Raising a lower bound one Pauli string at a time: two Be–S π bonds and one empty orbital of BeS at 1.95 Å

BeS, with its nuclei 1.95 Å apart along z. We keep 4 electrons in 5 atom-centred combinations of RHF/cc-pVTZ orbitals, and freeze the other 16. They are 1 = px(Be), 2 = px(S), 3 = py(Be), 4 = py(S), 5 = sp(Be).

We keep only the states in which each of the orbital pairs (1, 2) and (3, 4) holds one up and one down electron. Orbital 5 stays empty. Each electron is then a qubit, which is 0 in the first orbital of its pair and 1 in the second. Qubits 1 and 2 are the pairs' up electrons, and 3 and 4 their down electrons. Leaving out states can only raise the energy, so a lower bound for these qubits is not one for the whole active space. In Pauli strings, with rounded coefficients in millihartree and without its constant or any very small terms, H is defined as the average of this sum and its image under the exchange of qubits 1 ↔ 3 and 2 ↔ 4:
−161 X1 + 456 Z1 − 161 X2 + 456 Z2 − 2 X1Z2 − 3 Y1Y2 − 2 Z1X2 + 130 Z1Z2 + 4 X1X3 − 2 X1Z3 + 96 Z1Z3 + 5 X1X4 − 2 X1Z4 − 2 Z1X4 + 152 Z1Z4 + 4 X2X4 − 2 X2Z4 + 96 Z2Z4

E₀ is the lowest eigenvalue of this H. Its energy is linear in the moments, the expectation values of Pauli strings. As H is real, we can take the state to be real, so that strings with an odd number of Y's have moment zero. We also average the state over the exchange, so that a string and its image have the same moment. Minimizing ⟨H⟩ over all values of the moments that meet a chosen set of necessary conditions is a semidefinite program, and gives a lower bound (the moment or sum-of-squares hierarchy, or bootstrap).

The conditions that we impose are:
- Box bounds: every moment is within ±1.
- The square O†O has ⟨O†O⟩ ≥ 0 for every real combination O of the operators in a chosen basis, so that their moment matrix ⟨A†B⟩ is positive semidefinite. The basis can hold 1 and any string on one or two qubits, times i if it has an odd number of Y's. Products follow from X² = Y² = Z² = 1, XY = iZ, YZ = iX and ZX = iY. A moment enters the program when it first appears in H or in a condition, so a larger basis can bring new unknowns. So we test a candidate on the known part of its matrix, leaving out the operators whose products with it are new moments.

This H is small enough to diagonalize, so we do that first. To make a trial state, we take the main kets of the exact lowest state, and optimize and round their amplitudes. This trial state, which we don't normalize, gives an upper bound. Its kets give the qubits in order, with Z = 1 on 0 and Z = −1 on 1.
ψ = 50|1111⟩ + 34|1110⟩ + 34|1101⟩ + 34|1011⟩ + 34|0111⟩ + 13|1100⟩ + 13|0011⟩ + 12|0110⟩ + 12|1001⟩ + 10|1010⟩ + 10|0101⟩ + 2|1000⟩ + 2|0100⟩ + 2|0010⟩ + 2|0001⟩
Its energy is U ≈ −645.295. By the gap we mean U minus the lower bound, and by a gain or loss a rise or fall of the lower bound. We also use E₀ to judge our progress and decide when to stop.

We start with these operators in the basis:
Basis: 1, X1, iY1, Z1, X2, iY2, Z2, X3, iY3, Z3, X4, iY4, Z4
The bound is then −657.94.

At each step we look for single operators or small groups that would rule out the current minimizer, and shortlist them, mainly by cheap estimates that use ψ. We try each candidate by solving again, and keep the one that raises the bound most per operator. Those that we show or work through are picked afterwards: the winner, and a sample that favours large gains and violations. Choices are made before rounding, and ties or very near ties are broken arbitrarily. Gains, losses and computed bounds follow from the rounded gaps, so a very small gain or loss shows as zero. Moments, matrix entries, weights and other diagnostics are each rounded from unrounded values, so they can disagree in the last digits, or show as zero when small. Numbers are computed in floating point unless they are called proved. Proved bounds are rounded outwards, and the windows between them come from the printed numbers. By the minimizer we mean the optimal moments, taken near their analytic centre if they aren't unique.

If a square averages to −v at the minimizer, forcing it up to zero should raise the bound by about kv²/2, where k is its stiffness. A new operator often gains more than that, since it allows other squares too. One extra solve gives the stiffness of every square: 1/k = gᵀ(∇²Φ)⁻¹g, where g is the gradient of that average with respect to the independent moments, and Φ = −μ Σ log det is the interior-point solver's barrier, summed over the blocks and scalar inequalities, at the central path's point with μ = gap/200.

Step 1. The gap is 12.64. We try 51 candidates, and show 7.
The off-diagonal moments that lower the minimizer's energy most, relative to ψ, are ⟨X1X4⟩ = 0.31 (0.54 in ψ; coefficient 5 in ⟨H⟩, counting every term with this moment), ⟨X1X3⟩ = 0.25 (0.53 in ψ; coefficient 4 in ⟨H⟩) and ⟨X2X4⟩ = 0.25 (0.53 in ψ; coefficient 4 in ⟨H⟩).
add | lowest eigenvector of the enlarged matrix | eigenvalue −v | eigenvector's square in ψ | k | kv²/2 | gain
X1X3 | 0.5 X1 + 0.5 X3 − 0.4 X1X3 − 0.6 + … | −0.14 | 0.039 | 350 | 3.4 | 2.34
iX1Y3 | 0.4 Z3 + 0.4 Z1 − 0.4 iY3 + 0.4 iX1Y3 + … | −0.11 | 0.044 | 420 | 2.5 | 5.12
iX1Y4 | 0.5 Z4 − 0.5 iY4 + 0.4 Z1 + 0.3 iX1Y4 + … | −0.060 | 0.030 | 750 | 1.4 | 3.83
X2X4 | 0.5 X2 + 0.5 X4 − 0.4 X2X4 − 0.6 + … | −0.14 | 0.039 | 350 | 3.4 | 2.34
Y2Y4 | 0.3 X2 + 0.3 X4 + 0.3 Y2Y4 − 0.8 + … | −0.074 | 0.023 | 1200 | 3.3 | 3.89
Z2Z4 | 0.5 Z2 + 0.5 Z4 + 0.4 Z2Z4 + 0.6 + … | −0.12 | 0.015 | 490 | 3.5 | 4.06
Z3X4 | 0.6 iY3 − 0.5 iY4 − 0.3 Z3 − 0.3 Z3X4 + … | −0.024 | 0.026 | 3800 | 1.1 | 1.16
We keep iX1Y3.

Step 2. The gap is 7.52. We try 51 candidates, and show 8.
Off the diagonal, the energy is lowered most by ⟨X2X4⟩ = 0.29 (0.53 in ψ; coefficient 4 in ⟨H⟩) and ⟨X1X4⟩ = 0.39 (0.54 in ψ; coefficient 5 in ⟨H⟩).
The minimizer has ⟨X2X4⟩ = 0.29 (0.53 in ψ; coefficient 4 in ⟨H⟩) and ⟨X2⟩ = 0.706. For O = X2 + X4 − X2X4 − 1,
⟨O†O⟩ = 4 + 4⟨X2X4⟩ − 8⟨X2⟩ = 4.00 + 1.16 − 5.65 = −0.49, against 0.17 in ψ.
Adding X2X4 would bring in the new moments ⟨X1X2X4⟩ and ⟨Z1X2X4⟩, and give the enlarged matrix the lowest eigenvalue −0.13, whose eigenvector's square has stiffness 280, which suggests a gain of 2.4. It gains 1.62.
Other candidates:
add | eigenvector | −v | in ψ | k | kv²/2 | gain
X1Z4 | 0.5 iY4 − 0.4 iY1 − 0.4 X4 + 0.2 X1Z4 + … | −0.010 | 0.019 | 7500 | 0.38 | 0.37
iY1X4 | 0.5 Z1 − 0.5 iY1 + 0.2 iY1X4 + 0.5 + … | −0.031 | 0.021 | 1100 | 0.53 | 2.89
iX2Y3 | 0.5 Z3 + 0.4 Z2 + 0.3 iX2Y3 + 0.5 + … | −0.029 | 0.024 | 1100 | 0.46 | 2.92
iX2Y4 | 0.5 iY4 − 0.5 Z4 − 0.4 iX2Y4 − 0.4 + … | −0.087 | 0.037 | 360 | 1.4 | 3.93
iY2Z4 | 0.5 X2 + 0.5 X4 − 0.3 iY2Z4 − 0.4 + … | −0.094 | 0.039 | 280 | 1.2 | 3.53
iZ2Y4 | 0.5 X4 + 0.5 X2 − 0.3 iZ2Y4 − 0.4 + … | −0.094 | 0.039 | 280 | 1.2 | 3.53
Z2Z4 | 0.5 Z2 + 0.5 Z4 + 0.4 Z2Z4 + 0.6 + … | −0.11 | 0.014 | 480 | 2.9 | 2.98
We keep iX2Y4.

The dual solution is a certificate: it writes ⟨H⟩ as the bound plus nonnegative terms, such as weighted squares. A term's slack is its value in ψ, so the slacks add up to the gap and show where the bound, or ψ, falls short. In a tight certificate, an operator's square can therefore have a large weight only if the operator nearly annihilates ψ. A certificate's split into squares isn't unique, so squares that we quote in different places can come from different splits.

Step 3. The gap is 3.59. We try 51 candidates, and show 9.
Terms with most slack, taking at most one from each block: the square of Z1 + Z2 + 0.88 Z3 + 2.39 + … with weight 40 has 2.5.
Off the diagonal, the energy is lowered most by ⟨X1X4⟩ = 0.36 (0.54 in ψ; coefficient 5 in ⟨H⟩).
The minimizer has ⟨X1X4⟩ = 0.36 (0.54 in ψ; coefficient 5 in ⟨H⟩), ⟨X1⟩ = 0.72 and ⟨X2⟩ = 0.72. For O = iY4 − Z4 − iX1Y4 + X1Z4,
⟨O†O⟩ = 4 − 4⟨X2⟩ − 4⟨X1⟩ + 4⟨X1X4⟩ = 4.00 − 2.88 − 2.88 + 1.44 = −0.32, against 0.22 in ψ.
Adding iX1Y4 and X1Z4 would bring in 6 new moments, and give eigenvalue −0.11 and stiffness 400, so we expect 2.4. They gain 1.90, and separately they gain 1.71 and 0.05.
Other candidates:
add | eigenvector | −v | in ψ | k | kv²/2 | gain
X1Z2 | 0.6 iY2 − 0.4 X2 − 0.4 Z2 + 0.1 X1Z2 + … | −0.0051 | 0.025 | 10000 | 0.13 | 0.11
X1X4 | 0.5 X1 + 0.5 X4 − 0.4 X1X4 − 0.6 + … | −0.084 | 0.043 | 560 | 2.0 | 0.85
iY1X4 | 0.5 Z1 + 0.4 Z4 − 0.4 iY1 + 0.3 iY1X4 + … | −0.052 | 0.032 | 660 | 0.89 | 1.77
Z1Z4 | 0.4 Z1 + 0.4 Z4 + 0.3 Z1Z4 + 0.7 + … | −0.055 | 0.018 | 780 | 1.2 | 1.21
X2X3 | 0.5 X2 + 0.5 X3 − 0.4 X2X3 − 0.6 + … | −0.084 | 0.043 | 560 | 2.0 | 0.85
iY2X3 | 0.5 Z2 + 0.4 Z3 − 0.4 iY2 + 0.3 iY2X3 + … | −0.052 | 0.032 | 660 | 0.89 | 1.77
iY2X4 | 0.5 Z2 − 0.5 Z4 + 0.4 iX2Y4 − 0.4 iY2X4 + … | −0.0039 | 0.022 | 960 | 0.01 | 0.00
X3Z4 | 0.6 iY4 − 0.5 X4 − 0.4 Z4 + 0.1 X3Z4 + … | −0.0040 | 0.028 | 8300 | 0.07 | 0.07
We keep iY1X4.

Step 4. The gap is 1.820. We try 48 candidates, and show 8.
Terms with most slack: the square of Z4 + 0.97 Z1 + 0.78 Z3 + 1.95 + … with weight 60 has 1.33.
Off the diagonal, the energy is lowered most by ⟨X1Z3⟩ = −0.50 (−0.55 in ψ; coefficient −2 in ⟨H⟩), ⟨X1X4⟩ = 0.523 (0.541 in ψ; coefficient 5 in ⟨H⟩), ⟨X2Z4⟩ = −0.50 (−0.55 in ψ; coefficient −2 in ⟨H⟩) and ⟨X1Z4⟩ = −0.485 (−0.515 in ψ; coefficient −2 in ⟨H⟩).
The minimizer has ⟨Z1Z2⟩ = 0.348 (0.30 in ψ), ⟨X1X2⟩ = 0.546 and ⟨Y1Y2⟩ = 0.153. For O = X1 − X2 + iY1Z2 − iZ1Y2,
⟨O†O⟩ = 4 − 4⟨X1X2⟩ − 4⟨Z1Z2⟩ − 4⟨Y1Y2⟩ = 4.000 − 2.184 − 1.392 − 0.612 = −0.188, against 0.008 in ψ.
Adding iY1Z2 and iZ1Y2 would bring in 4 new moments, and give eigenvalue −0.047 and stiffness 110, so we expect 0.12. They gain 0.250, and separately they gain 0.185 and 0.091.
Other candidates:
add | eigenvector | −v | in ψ | k | kv²/2 | gain
X1X3 | 0.5 X1X3 − 0.5 iX1Y3 − 0.3 Z1 − 0.4 + … | −0.027 | 0.041 | 57 | 0.021 | 0.451
Y1Y3 | 0.6 iX1Y3 + 0.4 Y1Y3 − 0.4 Z3 + 0.3 iX2Y4 + … | −0.053 | 0.046 | 22 | 0.031 | 0.349
Z1Z3 | 0.5 Z3 + 0.5 Z1 + 0.4 Z1Z3 + 0.5 + … | −0.036 | 0.011 | 440 | 0.29 | 0.499
X1X4 | 0.5 Z4 − 0.4 iY1 − 0.3 X1X4 + 0.5 + … | −0.010 | 0.0028 | 5600 | 0.28 | 0.264
Z1Z4 | 0.5 Z1 + 0.5 Z4 + 0.3 Z1Z4 + 0.6 + … | −0.033 | 0.011 | 610 | 0.33 | 0.314
X2X4 | 0.5 X2X4 − 0.5 iX2Y4 − 0.4 Z2 − 0.4 + … | −0.027 | 0.042 | 55 | 0.020 | 0.401
Y2Y4 | 0.6 iX2Y4 + 0.4 Y2Y4 − 0.4 Z4 + 0.3 iX1Y3 + … | −0.045 | 0.052 | 25 | 0.025 | 0.219
We keep Z1Z3. The new certificate has Z1Z3 in the square of Z1 − 0.89 iY1 + 0.29 Z1Z3 + 0.76 + …, with weight 18.

Step 5. The gap is 1.321. We try 50 candidates, and show 10.
Terms with most slack: the square of Z4 + 0.96 Z1 − 0.81 iY4 + 1.69 + … with weight 72 has 1.01.
Off the diagonal, the energy is lowered most by ⟨X1X4⟩ = 0.521 (0.541 in ψ; coefficient 5 in ⟨H⟩), ⟨X1X3⟩ = 0.508 (0.529 in ψ; coefficient 4 in ⟨H⟩), ⟨X1Z4⟩ = −0.47 (−0.52 in ψ; coefficient −2 in ⟨H⟩) and ⟨X2Z4⟩ = −0.525 (−0.547 in ψ; coefficient −2 in ⟨H⟩).
add | eigenvector | −v | in ψ | k | kv²/2 | gain
iZ1Y2 | 0.6 iY1 − 0.6 Z1 − 0.07 iZ1Y2 − 0.4 + … | −0.0018 | 0.0063 | 33000 | 0.053 | 0.222
X1Z3 | 0.5 X1Z3 + 0.4 X1 − 0.3 Z3 − 0.3 X4 + … | −0.032 | 0.014 | 160 | 0.082 | 0.127
iY1X3 | 0.4 X4 − 0.4 X2 + 0.3 iY3 + 0.3 iY1X3 + … | −0.0032 | 0.0045 | 1700 | 0.009 | 0.022
Y1Y3 | 0.6 iX1Y3 + 0.5 Y1Y3 − 0.4 iY3 + 0.2 iX2Y4 + … | −0.024 | 0.031 | 52 | 0.015 | 0.216
iZ1Y3 | 0.5 Z1Z3 − 0.5 iZ1Y3 + 0.3 Z3 − 0.3 iY3 + … | −0.023 | 0.0072 | 840 | 0.22 | 0.276
X1Z4, iY1Z4 | 0.5 X1Z4 + 0.5 X1 − 0.4 Z4 − 0.4 + … | −0.034 | 0.0011 | 1300 | 0.75 | 0.478
Y2Y3 | 0.5 Z3 + 0.4 Z2 − 0.09 Y2Y3 + 0.5 + … | −0.0061 | 0.0045 | 9500 | 0.18 | 0.160
Z2Z3 | 0.5 Z3 + 0.5 Z2 + 0.3 Z2Z3 + 0.5 + … | −0.018 | 0.0071 | 1700 | 0.28 | 0.244
Y2Y4 | 0.6 iX2Y4 − 0.5 Z4 + 0.4 Y2Y4 − 0.4 + … | −0.024 | 0.030 | 68 | 0.020 | 0.091
Z2X4 | 0.5 Z4 + 0.5 X4 + 0.4 Z2X4 − 0.3 iX2Y4 + … | −0.013 | 0.021 | 170 | 0.014 | 0.068
We keep iZ1Y3. To see why iZ1Y3 and Z1Z3 go together, note that iZ1Y3|1101⟩ = Z1Z3|1111⟩. These kets have amplitudes 34 and 50 in ψ, so they cancel in iZ1Y3 − 0.68 Z1Z3. Its square averages to 0.45 in ψ, against 1.0 for iZ1Y3 alone. The new certificate has iZ1Y3 in the square of Z1Z3 − 0.88 iZ1Y3 + 0.65 iY1 − 0.38 Z4 + …, with weight 20, and its cross terms with iZ1Y3 supply −34 of the coefficient −161 of ⟨X1⟩ in ⟨H⟩.

Step 6. The gap is 1.045. We try 50 candidates, and show 9.
add | eigenvector | −v | in ψ | k | kv²/2 | gain
Y1Y2 | 0.8 iY3 − 0.4 X3 − 0.3 Z3 − 0.08 Y1Y2 + … | −0.0033 | 0.0026 | 3100 | 0.017 | 0.024
iY1Z4 | 0.6 iY1 − 0.6 X1 − 0.3 Z3 + 0.2 iY1Z4 + … | −0.0073 | 0.0060 | 3400 | 0.091 | 0.241
Z1Z4 | 0.4 Z1 + 0.4 Z4 + 0.3 Z1Z4 + 0.5 + … | −0.020 | 0.0059 | 800 | 0.16 | 0.189
iY2X3 | 0.5 iY2 − 0.4 iY1 + 0.4 Z1 − 0.2 iY2X3 + … | −0.0053 | 0.0074 | 770 | 0.011 | 0.089
Z2Z3 | 0.5 Z3 + 0.5 Z2 + 0.2 Z2Z3 + 0.5 + … | −0.015 | 0.0073 | 1400 | 0.16 | 0.152
X2X4 | 0.4 X2X4 − 0.4 iX2Y4 − 0.4 Z2 − 0.4 + … | −0.015 | 0.013 | 53 | 0.006 | 0.163
Y2Y4 | 0.5 iX2Y4 − 0.4 iY3 − 0.4 Z4 + 0.4 Y2Y4 + … | −0.022 | 0.017 | 21 | 0.005 | 0.099
Z2Z4 | 0.5 Z4 + 0.5 Z2 + 0.4 Z2Z4 + 0.5 + … | −0.024 | 0.0068 | 410 | 0.12 | 0.188
iY3Z4 | 0.4 Z4 + 0.3 Z3 + 0.05 iY3Z4 + 0.7 + … | −0.00082 | 0.0020 | 130000 | 0.044 | 0.082
We keep iY1Z4.

Step 7. The gap is 0.804. We try 47 candidates, and show 7.
Terms with most slack: the square of iY4 − 0.99 Z4 − 0.71 Z1 − 1.53 + … with weight 72 has 0.68.
add | eigenvector | −v | in ψ | k | kv²/2 | gain
iZ1Y2 | 0.4 iY3 − 0.3 X1 + 0.1 iZ1Y2 + 0.5 + … | −0.0034 | 0.0014 | 4400 | 0.025 | 0.112
Y1Y3 | 0.5 Y1Y3 + 0.4 iX1Y3 + 0.3 iY2 − 0.3 + … | −0.026 | 0.010 | 30 | 0.010 | 0.071
X1Z4 | 0.5 X1Z4 + 0.5 X1 − 0.4 iY1Z4 − 0.4 + … | −0.018 | 0.0019 | 440 | 0.071 | 0.143
Y1Y4 | 0.6 iY3 − 0.4 Y1Y4 − 0.3 iY1Z4 − 0.3 Z3 + … | −0.025 | 0.0027 | 90 | 0.028 | 0.034
Y2Y3 | 0.5 Z1 − 0.4 iY1 − 0.4 X4 + 0.1 Y2Y3 + … | −0.0050 | 0.0030 | 470 | 0.006 | 0.017
Z2Z3 | 0.5 Z3 + 0.5 Z2 + 0.2 Z2Z3 + 0.5 + … | −0.0077 | 0.0045 | 600 | 0.018 | 0.030
Z2Z4 | 0.5 Z4 + 0.5 Z2 + 0.3 Z2Z4 + 0.6 + … | −0.023 | 0.0054 | 360 | 0.10 | 0.127
We keep X1Z4. Note that X1Z4|0111⟩ = Z4|1111⟩. These kets have amplitudes 34 and 50 in ψ, so they cancel in X1Z4 − 0.68 Z4. Its square averages to 0.45 in ψ, against 1.0 for X1Z4 alone. The new certificate has X1Z4 in the square of Z1 + 0.91 Z1Z3 + 0.55 Z4 − 0.48 X1Z4 + 1.27 + …, with weight 18.

Step 8. The gap is 0.661. We try 50 candidates, and show 8.
add | eigenvector | −v | in ψ | k | kv²/2 | gain
iZ1Y2 | 0.4 Z2 + 0.4 X1Z4 + 0.2 iZ1Y2 + 0.5 + … | −0.0043 | 0.0019 | 4300 | 0.040 | 0.186
Z1Z2 | 0.5 Z1 + 0.3 Z2 + 0.2 Z1Z2 + 0.6 + … | −0.0082 | 0.0024 | 1900 | 0.064 | 0.232
X2Z4 | 0.6 X2 − 0.5 iY2 − 0.4 X4 + 0.2 X2Z4 + … | −0.0039 | 0.0018 | 1400 | 0.011 | 0.063
X2Z4, iY2Z4 | 0.5 X2Z4 + 0.5 X2 − 0.4 iY2Z4 − 0.4 iY2 + … | −0.022 | 0.0006 | 460 | 0.11 | 0.220
iY2X4 | 0.5 iY1 − 0.4 iY3 + 0.3 X3 − 0.2 iY2X4 + … | −0.0017 | 0.00068 | 2400 | 0.003 | 0.013
iZ2Y4 | 0.5 iY2 − 0.4 iY4 + 0.3 X4 − 0.2 iZ2Y4 + … | −0.0034 | 0.0024 | 2600 | 0.015 | 0.049
Z2Z4 | 0.5 Z2 + 0.5 Z4 + 0.4 Z2Z4 + 0.5 + … | −0.018 | 0.0034 | 270 | 0.044 | 0.134
iX3Y4 | 0.6 iY4 − 0.4 Z4 − 0.08 iX3Y4 − 0.5 + … | −0.0014 | 0.0022 | 20000 | 0.020 | 0.104
We keep Z1Z2. The new certificate has Z1Z2 in the square of Z1 − 0.36 iY1 + 0.19 Z1Z2 + 0.94 + …, with weight 73.

Step 9. The gap is 0.429. We try 51 candidates, and show 6.
add | eigenvector | −v | in ψ | k | kv²/2 | gain
iY2X3, X2Z4 | 0.4 X2Z4 − 0.4 iX2Y4 − 0.4 iX1Y3 + 0.3 Z3 + … | −0.027 | 0.0066 | 24 | 0.009 | 0.150
X2X4 | 0.5 X2X4 − 0.3 iX2Y4 + 0.3 X1 − 0.5 + … | −0.016 | 0.011 | 89 | 0.011 | 0.267
Y2Y4 | 0.5 iX2Y4 − 0.4 Z4 + 0.3 Y2Y4 − 0.3 + … | −0.017 | 0.011 | 50 | 0.007 | 0.155
Z2X4, iZ2Y4 | 0.5 Z2X4 + 0.5 X4 − 0.5 iZ2Y4 − 0.4 iY4 + … | −0.021 | 0.0014 | 590 | 0.13 | 0.297
Z2Z4 | 0.5 Z4 + 0.4 Z2 + 0.4 Z2Z4 − 0.3 Z1 + … | −0.025 | 0.0043 | 310 | 0.10 | 0.208
Z3X4 | 0.6 X1 − 0.5 iY1 + 0.4 X1Z4 + 0.1 Z3X4 + … | −0.0024 | 0.0017 | 2900 | 0.008 | 0.012
We keep X2X4. The new certificate has X2X4 in the square of Z2 + 0.76 Z4 − 0.45 X2X4 + 1.02 + …, with weight 27.

With 9 operators added, the bound is −645.457 and the gap is 0.162. We stop here, because little is left to gain in this way.

Putting every allowed operator into the basis would leave a gap of 0.092.

To see which of the first 8 choices still matter, we take each out of the final basis in turn:
operators | gain when added | loss if removed now
iX1Y3 | 5.12 | 0.022
iX2Y4 | 3.93 | 2.295
iY1X4 | 1.77 | 0.001
Z1Z3 | 0.499 | 0.539
iZ1Y3 | 0.276 | 0.027
iY1Z4 | 0.241 | 0.604
X1Z4 | 0.143 | 0.529
Z1Z2 | 0.232 | 0.321

The sum-of-squares certificate for the conditions that we chose, rounded to rational numbers and verified in exact arithmetic, proves E₀ ≥ −645.457. These are some of its main squares:
weight | operator | slack
96 | Z1 − 0.46 iY1 + 0.45 Z4 + 1.24 + … | 0.049
47 | Z2 − 0.73 iY2 + 0.72 Z4 + 0.8 + … | 0.042
23 | iY1 − 0.8 X1 + 0.61 Z1Z3 − 0.48 X1Z4 + … | 0.029
17 | Z4 − 0.7 X1Z4 + 0.53 iY1Z4 + 0.57 + … | 0.025
8.9 | X4 − 0.96 iY4 + 0.44 iY2 + 0.43 X1Z4 + … | 0.008
5.6 | iY2 − 0.94 X2 + 0.58 X3 − 0.51 Z1Z3 + … | 0.009
Note that Z2|1011⟩ = iY2|1111⟩. These kets have amplitudes 34 and 50 in ψ, so they cancel in Z2 − 0.68 iY2. Its square averages to 0.45 in ψ, against 1.0 for Z2 alone.
Note that Z4|0111⟩ = X1Z4|1111⟩. These kets have amplitudes 34 and 50 in ψ, so they cancel in Z4 − 0.68 X1Z4. Its square averages to 0.45 in ψ, against 1.0 for Z4 alone.

With the trial state, we have proved −645.457 ≤ E₀ ≤ −645.294, a window of 0.163. Our earlier diagonalization gave E₀ ≈ −645.387, so the lower bound is off by 0.070 and the upper by 0.093.